A massless particle in a rounded cone: local-energy bounds for a nonlocal operator

In the continuum in three dimensions (ħ = c = 1), H = |p| + V(r), where |p| = √(−∇²) and V = 5√(1 + r²). Bound the lowest level E for ℓ = 0, ℓ = 1 and ℓ = 3. Gaps are relative to the kinetic energy.

Bounds are rounded outwards (lower ones down, upper ones up). Gaps come from the printed numbers.

Dividing out r^ℓ turns each sector into the radial problem in D = 3 + 2ℓ dimensions. The kernel of |p| is negative off the diagonal, so Barta's inequality survives: E ≥ inf L, with L = V + (|p|ψ)/ψ, for any positive ψ. Take ψ = z^h Q(z), with z = a²/(a² + r²), h = (D + 1)/2 and a polynomial Q. Since z^h is the Poisson kernel, |p| acts on it by a derivative in a, and further derivatives give |p|z^(h+j) = z^h Tⱼ(z)/a, with T₀ = 2hz − 1 and Tⱼ₊₁ = Tⱼ + [Tⱼ/2 − (1 − z)(hTⱼ + zTⱼ′)]/(h + j). For each number of terms, a is chosen anew and linear programs choose Q, which is rounded to integers, and interval arithmetic proves each infimum. The tables show L at a few radii, the Ritz upper bound from the same functions, and the gap between the two bounds.

For ℓ = 0, D = 3, and the recursion starts with T₀ = −1 + 4z, T₁ = −1/4 − 2z + 6z², T₂ = −1/8 − z/2 − 3z² + 8z³ and T₃ = −5/64 − z/4 − 3z²/4 − 4z³ + 10z⁴.
- a = 1 and Q = 1 give L = V + (−1 + 4z) ≥ 7.77, tightest at r ≈ 0.61. This ψ has ⟨|p|⟩ = 3/2 and ⟨V⟩ = 64/(3π) ≈ 6.7906.
- a = 1.2 and Q = 1 + 1579z give L = V + (−7915 − 63080z + 189480z²)/(24Q) ≥ 7.88, tightest at r ≈ 0.72.
- a = 1.5 and Q = 1 − 8z + 25z² give L = V + (−17 + 60z − 984z² + 1600z³)/(12Q) ≥ 7.982, tightest at r ≈ 0.74.
- a = 1.5 and Q = 28 − 161z + 337z² − 84z³ give L = V + (−373 + 4584z − 30624z² + 48512z³ − 13440z⁴)/(24Q) ≥ 8.004, tightest at r ≈ 0.57.
- a = 1.5 and Q = 1 + 1289z − 7914z² + 26866z³ − 19775z⁴ + 4985z⁵ give L ≥ 8.01008, tightest at r ≈ 0.38 and 0.85.
terms | L(0.12) | L(0.4) | L(0.8) | L(1.5) | L(4) | lower | upper | gap | lower bound's time
1 | 7.98 | 7.83 | 7.84 | 9.24 | 19.85 | 7.77 | 8.291 | 27% | 5 ms
2 | 8.11 | 7.99 | 7.90 | 8.77 | 16.86 | 7.88 | 8.018 | 7.2% | 90 ms
3 | 8.047 | 8.014 | 7.984 | 8.168 | 16.052 | 7.982 | 8.0111 | 1.5% | 0.1 s
4 | 8.0064 | 8.0048 | 8.0063 | 8.0080 | 20.03 | 8.004 | 8.01098 | 0.36% | 0.2 s
6 | 8.01033 | 8.01008 | 8.01010 | 8.01082 | 14.037 | 8.01008 | 8.010561 | 0.025% | 0.3 s
With up to eight terms Ritz reaches 8.010558, which leaves a gap of 0.025% of the kinetic energy, itself about 1.92.

For ℓ = 1, D = 5, and the recursion starts with T₀ = −1 + 6z, T₁ = −1/6 − 2z + 8z², T₂ = −1/16 − 3z/8 − 3z² + 10z³ and T₃ = −1/32 − 3z/20 − 3z²/5 − 4z³ + 12z⁴.
- a = 1 and Q = 1 give L = V + (−1 + 6z) ≥ 9.04, tightest at r ≈ 0.89. This ψ has ⟨|p|⟩ = 5/2 and ⟨V⟩ = 4096/(189π) ≈ 6.8984.
- a = 1.2 and Q = 1 + 3z give L = V + (−5 + 80z²)/(4Q) ≥ 9.1, tightest at r ≈ 0.87.
- a = 1.5 and Q = 1 − 9z + 44z² give L = V + (−9 + 30z − 816z² + 1760z³)/(6Q) ≥ 9.217, tightest at r ≈ 0.92.
- a = 1.5 and Q = 48 − 340z + 816z² − 309z³ give L = V + (−15685 + 340008z − 2391648z² + 4510080z³ − 1779840z⁴)/(720Q) ≥ 9.2809, tightest at r ≈ 0.90.
- a = 1.5 and Q = 31 + 583z − 6074z² + 23350z³ − 21472z⁴ + 6508z⁵ give L ≥ 9.28621, tightest at r ≈ 0.57 and 1.1.
terms | L(0.15) | L(0.5) | L(1) | L(2) | L(5) | lower | upper | gap | lower bound's time
1 | 9.92 | 9.39 | 9.07 | 11.38 | 24.73 | 9.04 | 9.399 | 13% | 4 ms
2 | 9.64 | 9.32 | 9.13 | 11.26 | 24.47 | 9.1 | 9.304 | 7.5% | 90 ms
3 | 9.452 | 9.328 | 9.222 | 10.129 | 22.17 | 9.217 | 9.2888 | 2.6% | 0.1 s
4 | 9.2841 | 9.2885 | 9.2819 | 9.3179 | 25.41 | 9.2809 | 9.28766 | 0.25% | 0.2 s
6 | 9.29574 | 9.28645 | 9.28636 | 9.28829 | 22.79 | 9.28621 | 9.287108 | 0.033% | 0.3 s
With up to eight terms Ritz reaches 9.287106, which leaves a gap of 0.033% of the kinetic energy, itself about 2.71.

For ℓ = 3, D = 9, and the recursion starts with T₀ = −1 + 10z, T₁ = −1/10 − 2z + 12z², T₂ = −1/40 − z/4 − 3z² + 14z³ and T₃ = −1/112 − z/14 − 3z²/7 − 4z³ + 16z⁴.
- a = 1.2 and Q = 1 give L = V + (−5 + 50z)/6 ≥ 11.12, tightest at r ≈ 1.1. This ψ has ⟨|p|⟩ = 15/4 and ⟨V⟩ ≈ 7.6632.
- a = 1.5 and Q = 1 + 3876z give L = V + (−3886 − 77420z + 465120z²)/(15Q) ≥ 11.17, tightest at r ≈ 0.97.
- a = 1 and Q = 9 − 15z + 7z² give L = V + (−307 + 4730z − 8040z² + 3920z³)/(40Q) ≥ 11.2, tightest at r ≈ 1.1.
- a = 1.5 and Q = 1 − 12z + 54z² − 31z³ give L = V + (−489 + 12720z − 163920z² + 492800z³ − 277760z⁴)/(840Q) ≥ 11.284, tightest at r ≈ 0 and 1.2.
- a = 1.5 and Q = 1758 − 15205z + 45785z² − 43118z³ + 12879z⁴ + 665z⁵ give L ≥ 11.33213, tightest at r ≈ 1.9.
terms | L(0.2) | L(0.6) | L(1.2) | L(2.5) | L(6) | lower | upper | gap | lower bound's time
1 | 12.37 | 11.66 | 11.14 | 14.19 | 29.90 | 11.12 | 11.414 | 7.5% | 3 ms
2 | 11.56 | 11.32 | 11.25 | 14.00 | 28.43 | 11.17 | 11.345 | 4.4% | 70 ms
3 | 12.07 | 11.28 | 11.23 | 14.18 | 29.88 | 11.2 | 11.364 | 4.2% | 0.1 s
4 | 11.316 | 11.385 | 11.284 | 12.504 | 29.88 | 11.284 | 11.3349 | 1.3% | 0.2 s
6 | 11.4072 | 11.33510 | 11.33244 | 12.280 | 30.66 | 11.33213 | 11.33470 | 0.065% | 0.3 s
With up to eight terms Ritz reaches 11.33469, which leaves a gap of 0.065% of the kinetic energy, itself about 3.94.

The step from ℓ = 0 to ℓ = 1 is between 1.2756 and 1.2771.